Three proposed lower bounds for three attracting masses, 3, 7 and 9

In the 3D continuum (ħ = 1), three particles with masses 3, 7 and 9 have
H = p₁²/6 + p₂²/14 + p₃²/18 − 1/r₁₂ − 2/r₁₃ − 3/r₂₃.
E is the bottom of the spectrum at zero total momentum.
Test these claims.
(a) Pair 23 has at least −567/32, and particle 1, with reduced mass 48/19, is bound best when the pair is one point, so E ≥ −567/32 − (48/19)·3²/2.
(b) The local energy of exp(−1.05r₁₂ − 9r₁₃/4 − 189r₂₃/32) is at least its value for a large triangle, where the 1/r terms vanish and no cosine exceeds 1: E ≥ (−1.05 − 9/2 − 567/32 − 3.15 − 3.54375 − 189/32)/4.
(c) The local energy of exp(−2.1r₁₂ − 9r₁₃/2 − 189r₂₃/16) is −23.26875 − 3.15·cos θ₁ − 3.54375·cos θ₂ − (189/32)·cos θ₃, with θᵢ the angle at i. A triangle's cosines sum to at most 3/2, at 60°, so E ≥ −23.26875 − (3.15 + 3.54375 + 189/32)/2.

Final and intermediate bounds are rounded outwards (lower ones down, upper ones up) unless marked otherwise, with their coefficients rounded in the safe direction. Gaps come from the printed bounds.

1. A trial state. Any state's mean energy bounds E from above. Put r₁₂ = x + y, r₁₃ = x + z, r₂₃ = y + z, with volume r₁₂r₁₃r₂₃ dx dy dz. For the weight exp(−αx − βy − γz), let Π = αβγ. In units of 1/Π³, the overlap (the integral of 1) is 2(α + β + γ)(αβ + αγ + βγ) − 4Π, and the integral of 1/r₁₂ is 2α²β² + (α + β + γ)Π. By parts, ψ = e^(−F) has ⟨p²⟩ = ⟨∇²F⟩/2. Take ψ = exp(−r₁₂/2 − r₁₃ − 5r₂₃/2).
ψ² has (α, β, γ) = (3, 6, 7), Π = 126 and overlap 2·16·81 − 4·126 = 2088. 1/r₁₂ gives 2·18² + 2016 = 2664, 1/r₁₃ gives 2·21² + 2016 = 2898 and 1/r₂₃ gives 2·42² + 2016 = 5544.
Then p₁² gives (1/2)·2664 + 2898 = 4230, p₂² gives (1/2)·2664 + (5/2)·5544 = 15192 and p₃² gives 2898 + (5/2)·5544 = 16758. The kinetic energy is (1/6)·4230 + (1/14)·15192 + (1/18)·16758 = 19048/7 and the net attraction is 2664 + 2·2898 + 3·5544 = 25092.
Multiplying the exponents by λ gives ⟨H⟩ ≤ 1.3033λ² − 12.017λ. At λ ≈ 4.610, E ≤ −12.017²/(4·1.3033) ≤ −27.70.

2. A bound that holds. Each of these momenta is conjugate to its pair's separation, and is squared using p₁ + p₂ + p₃ = 0:
k₁₂ = 0.8p₁ − p₂/5, k₁₂² = 0.8p₁² + p₂²/5 − 0.16p₃²
k₁₃ = 0.9p₁ − p₃/10, k₁₃² = 0.9p₁² − 0.09p₂² + p₃²/10
k₂₃ = 0.57p₂ − 0.43p₃, k₂₃² = −0.2451p₁² + 0.57p₂² + 0.43p₃²
The kinetic energy is at least 0.0758k₁₂² + 0.151k₁₃² + 0.122k₂₃², term by term:
p₁²: 0.8·0.0758 + 0.9·0.151 − 0.2451·0.122 ≤ 1/6
p₂²: 0.2·0.0758 − 0.09·0.151 + 0.57·0.122 ≤ 1/14
p₃²: −0.16·0.0758 + 0.1·0.151 + 0.43·0.122 ≤ 1/18
As ak² − g/r ≥ −g²/(4a), E ≥ −(1/0.0758 + 4/0.151 + 9/0.122)/4 ≥ −28.37.

3. The claims.
(a) comes to −29.09 (rounded down), and is sound. In Jacobi coordinates the kinetic energy has no cross term, and at fixed r₂₃ the outer part can be shared as 1 : 2 between two atoms.
(b) comes to −8.97 (rounded down), and is false: the trial state lies at least 18.73 below it. Those exponents are half the cusp values, so −1/(2r₁₂) − 1/r₁₃ − 3/(2r₂₃) is left over and the local energy has no lower bound.
(c) comes to −29.56 (rounded up). That's true, as E ≥ −28.37, but the argument fails. With unequal weights the equilateral triangle isn't the worst: the cosine terms reach ((189/32)·3.54375/3.15 + (189/32)·3.15/3.54375 + 3.54375·3.15/(189/32))/2 ≈ 6.892, not 6.3.

Result: −28.37 ≤ E ≤ −27.70. Relative to the trial state's total binding, 27.70, the gaps are 2.4% (shared kinetic energy) and 5.0% (claim (a)).